Free energy of the spin-½ XY ferromagnet in a field on the edge-decorated cubic lattice at T = 4

The infinite edge-decorated cubic lattice has sites A, B, C and D in each cell (x,y,z). The bonds are A–C, A–C(0,0,−1), B–C, B–C(−1,0,0), C–D, C–D(0,−1,0) and their translates, where a bare letter means cell 0. Each site has Pauli matrices X, Y, Z, and H is the sum of −XᵢXⱼ − YᵢYⱼ over bonds and −2 Zᵢ over sites. Bound f = −T ln tr e^(−H/T) per site.

Bounds are rounded outwards (lower ones down, upper ones up). Gaps and their scale Δ come from the printed numbers, and Δ is rounded up.

Cover the lattice with copies of a tile of N sites. The product of their Gibbs states gives Nf ≤ −T ln tr e^(−H_tile/T) + ⟨cut bonds⟩ (Gibbs–Bogoliubov). For a lower bound, put bonds related by H's symmetries in one class, and divide each coupling in the tile by the share of its class that the tiles keep. H is then the mean of that tiling's symmetric images, and as f is concave in H, Nf is at least the scaled tile's free energy.

The tile 1 = A, 2 = B, 3 = C, 4 = D has these levels, with Sᶻ = ΣZᵢ/2.
Sᶻ = 0: on ↑↑↓↓, ↑↓↑↓, ↑↓↓↑, ↓↑↑↓, ↓↑↓↑, ↓↓↑↑, [0, −2, 0, −2, 0, 0; −2, 0, −2, 0, 0, 0; 0, −2, 0, 0, 0, −2; −2, 0, 0, 0, −2, 0; 0, 0, 0, −2, 0, −2; 0, 0, −2, 0, −2, 0] gives −4, −2 (×2), 2 (×2), 4
Sᶻ = ±1: on ↑↑↑↓, ↑↑↓↑, ↑↓↑↑, ↓↑↑↑, [0, −2, 0, 0; −2, 0, −2, −2; 0, −2, 0, 0; 0, −2, 0, 0] gives −2√3, 0 (×2), 2√3
Sᶻ = ±2: 0
These are without the field, which adds −4 Sᶻ.
The trace is e^(2) + e^(1.87) + 3e^(1) + 2e^(1/2) + e^(0.13) + … ≈ 29.93, and the cut bonds average zero, so f ≤ −3.3988. Scaling 1–3, 2–3, 3–4 by 2 makes the trace e^(2.73) + 2e^(2) + 4e^(1) + e^(0.73) + e^(−0.73) + … ≈ 45.383, so f ≥ −3.8152.

These are the bounds from the most compact tiles found, with times that leave out that search.
N | bonds kept | f ≥ | f ≤ | time
4 | 3 of 6 | −3.8152 | −3.3988 | 0.01 s
8 | 7 of 12 | −3.7364 | −3.4225 | 0.03 s
12 | 11 of 18 | −3.7152 | −3.4304 | 2 s

Now order the sites by z, then y, then x, then letter. Give each a shield, a few earlier sites, and let h be its bonds to earlier sites plus its field. By strong subadditivity, f is at least the mean over sites of ⟨h⟩ − T[S(site and shield) − S(shield)]. Each term alone is at least −T ln λmax(R), where R is e^(−h/T) traced over the site.
A has the earlier neighbour C(0,0,−1), and R has eigenvalues 2.367, 2.410. Its shield then grows by D(0,−1,0), C(−1,0,0), D(1,−1,0).
B has the earlier neighbour C(−1,0,0), and R has eigenvalues 2.367, 2.410. Its shield then grows by A, D(0,−1,0), D(1,−1,0).
C has the earlier neighbours B, A, D(0,−1,0), and R has eigenvalues 2.367 (×2), 2.410 (×2), 2.604, 2.737, 3.213, 3.259. Its shield then grows by D(1,−1,0).
D has the earlier neighbour C, and R has eigenvalues 2.367, 2.410. Its shield then grows by C(0,1,−1), D(−1,0,0), C(0,2,−1).
So −ln(2.410 × 2.410 × 3.259 × 2.410) gives f ≥ −3.83. The Markov entropy decomposition instead minimizes that mean over density matrices that agree wherever their images under H's symmetries overlap, with shields grown to k sites. Its gap to the best tiling's f ≤ −3.4304 is given relative to Δ = 0.782, the most that the best lower bound lets f lie below −T ln 2.
k | unknown averages | f ≥ | gap/Δ | time
1 | 16 | −3.6451 | 27% | 0.2 s
2 | 28 | −3.5601 | 17% | 0.1 s
3 | 80 | −3.5553 | 16% | 0.5 s
4 | 436 | −3.5539 | 16% | 4 s

These are some uncertified averages in the density matrices that attain those bounds, with a dash where none of them holds the sites.
average | k = 1 | k = 2 | k = 4
⟨XX⟩ on A, C | 0.262 | 0.212 | 0.204
⟨Z⟩ on A | 0.405 | 0.421 | 0.422
⟨Z⟩ on C | 0.329 | 0.344 | 0.347
⟨XX⟩ on A, D(0,−1,0) | 0.454 | 0.082 | 0.052
⟨XX⟩ on C(0,0,−1), D(0,−1,0) | – | 0.097 | 0.027
⟨XX⟩ on C, C(0,1,−1) | – | 0.292 | 0.085

With translations as the only lattice symmetry, k = 3 gives −3.5601. For comparison, the high-temperature series −T ln 2 − (7/2)T⁻¹ + (109/12)T⁻³ is no bound. It is set beside the bounds on f here.
T | k = 3 ≥ | tiles ≤ | series
16 | −11.308 | −11.271 | −11.307
8 | −5.969 | −5.899 | −5.965
4 | −3.556 | −3.430 | −3.506
2 | −2.676 | −2.463 | −2.001
1 | −2.494 | −2.169 | 4.890